Boundary terms in a cluster bound for the Hubbard model on the cross-linked ladder at n = 1

Spin-½ electrons move on an infinite one-dimensional lattice with sites A and B in each cell. Each cell's bonds, with the far end's cell offset in brackets, are of three types:
  α (legs): A–A(1), B–B(1), with t = 1
  β (rungs): A–B, with t = 0.5
  γ (diagonals): A–B(1), B–A(1), with t = −0.2
Each site has five bonds.

  H = −Σ_bonds t T_ij + Σ_sites U d_i,

with T_ij = Σ_σ (c†_iσ c_jσ + h.c.), n_i = n_i↑ + n_i↓ and d_i = n_i↑ n_i↓. Here U = 2. There is n = 1 electron per site, and e is the ground-state energy per site.

Take the cluster A0 B0 A1 B1 A2 B2, with sites numbered 1 to 6 in that order. Sites are named by position, so B1 is site B of cell 1. Which equalities between the means of equivalent operators raise its lower bound on e most, starting from equal weights?

Bounds are rounded outwards (lower ones down, upper ones up). Gaps and percentages come from the printed numbers.

Averaging a ground state over the lattice's symmetries keeps its energy and gives equivalent terms equal means. All sites are equivalent. So if a cluster operator h has the same total coefficient, for each type of term, as one cell of H − μ Σ n_i, then 2e − 2μ = ⟨h⟩, which is at least the lowest level λ of h over all sectors of particle number and Sᶻ. Each bound has its own best μ, and a cluster's means refer to a mixture of the lowest states of h with the right density. The cluster has the bonds α 13 24 35 46, β 12 34 56, γ 14 23 36 45. Equal weights give
  h = −0.5(T_13 + T_24 + T_35 + T_46) − (1/6)(T_12 + T_34 + T_56) + 0.1(T_14 + T_23 + T_36 + T_45) + (2/3)(d_1 + d_2 + d_3 + d_4 + d_5 + d_6) − μ[(1/3)(n_1 + n_2 + n_3 + n_4 + n_5 + n_6)],
and e ≥ −1.1495 at μ ≈ 1.61. The largest sector has 400 states. Some of the means that should agree are (uncertified)
  d_1 0.171, d_3 0.202;
  T_12 0.859, T_34 0.024.

Upper bounds come from trial states. Uncorrelated sites, filled at random so as to minimize just the on-site terms, have energy 0. A Hartree–Fock state in a doubled cell (local spins up to 0.18, hardly any net spin) gives e ≤ −0.8235. Matrix-product states of bond dimension 16, 40 and 100 give e ≤ −0.8389, −0.8628 and −0.8753. A gap is the distance from a lower bound to −0.8753, relative to the energy 0.8753 gained over the uncorrelated sites.

If operators F and G are equivalent in the lattice, a multiple of F − G may be added to h, and the best one forces ⟨F⟩ = ⟨G⟩. Below, operators are averaged over the permutations generated by (1 2)(3 4)(5 6) and (1 5)(2 6). We write S_i for the spin at i, P_ij = c†_i↑ c†_i↓ c_j↓ c_j↑ + h.c., X_ij = Σ_σ (c†_iσ c_jσ + h.c.) n_i,−σ, Y_ij = Σ_σ (c†_iσ c_jσ + h.c.)(n_i,−σ − n_j,−σ)², S_ij = ½ c†_i σ c_j + h.c. (σ being the Pauli matrices) and R_kij = c†_k↑ c†_k↓ (c_i↓ c_j↑ + c_j↓ c_i↑) + h.c. For the five types of operator whose means disagree most, among simple ones on up to three orbitals, imposing just the most violated relation gives
  n_3 T_12 − n_1 T_34, with mean 0.836: e ≥ −1.1082;
  T_12 − T_34, with mean 0.835: e ≥ −1.1081;
  Y_12 − Y_34, with mean 0.546: e ≥ −1.1113;
  X_12 − X_34, with mean 0.421: e ≥ −1.1145;
  S_3·S_14 − S_1·S_23, with mean 0.257: e ≥ −1.1166.
Each step below makes such trials and keeps the best, reoptimizing all coefficients. An arrow is a translation, and ~ another symmetry.
step | F | G | their sites | ⟨F⟩, ⟨G⟩ before | both after | lower bound | its rise as a share of the starting gap
1 | T_12 | T_34 | A0 B0 → A1 B1 | 0.859, 0.024 | 0.430 | −1.1081 | 15%
2 | S_3·S_4 | S_1·S_2 | A1 B1 → A0 B0 | −0.029, −0.170 | −0.057 | −1.0910 | 6.2%
3 | n_1 d_4 | n_3 d_2 | A0 B1 ~ A1 B0 | 0.209, 0.143 | 0.165 | −1.0775 | 4.9%
4 | n_1 | n_3 | A0 → A1 | 1.027, 0.945 | 1.000 | −1.0704 | 2.6%
5 | d_3 T_24 | d_1 T_24 | A1 B0 B1 ~ A0 B0 B1 | 0.249, 0.224 | 0.243 | −1.0677 | 1.0%
6 | R_123 | R_314 | A0 B0 A1 ~ A1 A0 B1 | 0.167, 0.144 | 0.144 | −1.0659 | 0.7%
7 | P_12 | P_34 | A0 B0 → A1 B1 | 0.039, 0.023 | 0.031 | −1.0648 | 0.4%
8 | X_34 | X_12 | A1 B1 → A0 B0 | 0.264, 0.248 | 0.253 | −1.0643 | 0.2%
9 | n_3 T_14 | n_1 T_23 | A1 A0 B1 ~ A0 B0 A1 | −0.151, −0.170 | −0.151 | −1.0637 | 0.2%

Steps 2, 3, 5, 6, 7, 8 and 9 bring in operators that h did not contain. Rounded to three decimals, the final certificate, at μ = 0.904, adds to h
  0.096(T_12 − T_34) + 0.469(S_3·S_4 − S_1·S_2) + 1.116(n_1 d_4 − n_3 d_2) + 0.591(n_1 − n_3) + 0.472(d_3 T_24 − d_1 T_24) + 0.451(R_123 − R_314) + 0.269(P_12 − P_34) + 0.147(X_34 − X_12) + 0.115(n_3 T_14 − n_1 T_23).
With 0, 1, 2, … electrons the lowest levels are about 0.00, −1.20, −2.47, −3.17, −3.81, −3.925, −3.936, −3.920, −3.76, −3.24, −2.62, −1.06, 0.38. The proved minimum gives e ≥ [−3.9356 + 0.904 × 2]/2 = −1.0638. A separate certificate, not shown, has less rounded coefficients, and its own minimum over all particle numbers gives −1.0637.

Optimizing the weights of H's terms imposes 3 relations and gives −1.0722. Whole families add to that:
family | more relations | lower bound | share of that gap closed
+ d_k S_i·S_j | 3 | −1.0661 | 3.1%
+ S_i·S_j | 1 | −1.0661 | 3.1%
+ n_k S_i·S_j | 3 | −1.0662 | 3.0%
+ S_k·S_ij | 3 | −1.0690 | 1.6%
+ R_kij | 3 | −1.0704 | 0.9%
+ d_k T_ij | 3 | −1.0711 | 0.6%
+ P_ij | 1 | −1.0712 | 0.5%
+ X_ij | 3 | −1.0716 | 0.3%
+ n_k T_ij | 3 | −1.0716 | 0.3%
+ n_i n_j | 1 | −1.0717 | 0.3%
+ n_i d_j | 3 | −1.0717 | 0.3%
+ n_k n_i n_j | 1 | −1.0717 | 0.3%
+ d_i d_j | 1 | −1.0720 | 0.1%
+ the families on up to two orbitals together | 11 | −1.0658 | 3.3%
+ the families on up to three orbitals together | 30 | −1.0600 | 6.2%
The first eight families' largest mismatches at the optimized weights are d_1 S_3·S_4 −0.005 against d_3 S_1·S_2 −0.021; S_3·S_4 −0.040 against S_1·S_2 −0.126; n_1 S_3·S_4 −0.040 against n_3 S_1·S_2 −0.126; S_1·S_23 −0.125 against S_3·S_14 −0.161; R_123 0.164 against R_314 0.146; d_3 T_14 −0.070 against d_1 T_23 −0.082; P_34 0.027 against P_12 0.011; X_32 0.012 against X_14 −0.005.
The family Y_ij, with one relation, gains next to nothing alone and has no row. The last row took 0.8 s from a warm start, and the nine chosen relations reach 96% of its gain over their starting point.

The gap 0.1847 of the best bound splits among the terms of H by the difference of their uncertified means:
term | coefficient per site | mean in the bound | in the best trial state | part of the gap
d_i | 2 | 0.189 | 0.175 | −0.028
T_ij on α bonds | −1 | 1.293 | 1.148 | 0.145
T_ij on β bonds | −0.25 | 0.575 | 0.305 | 0.068
T_ij on γ bonds | 0.2 | −0.004 | −0.006 | −0.0004

Result: −1.0600 ≤ e ≤ −0.8753, a gap of 21%. The lower bound comes from adding the families on up to three orbitals together, by a separate certificate that is not shown. The best mean-field energy found, −0.8235, is too high by 0.0518 to 0.2365.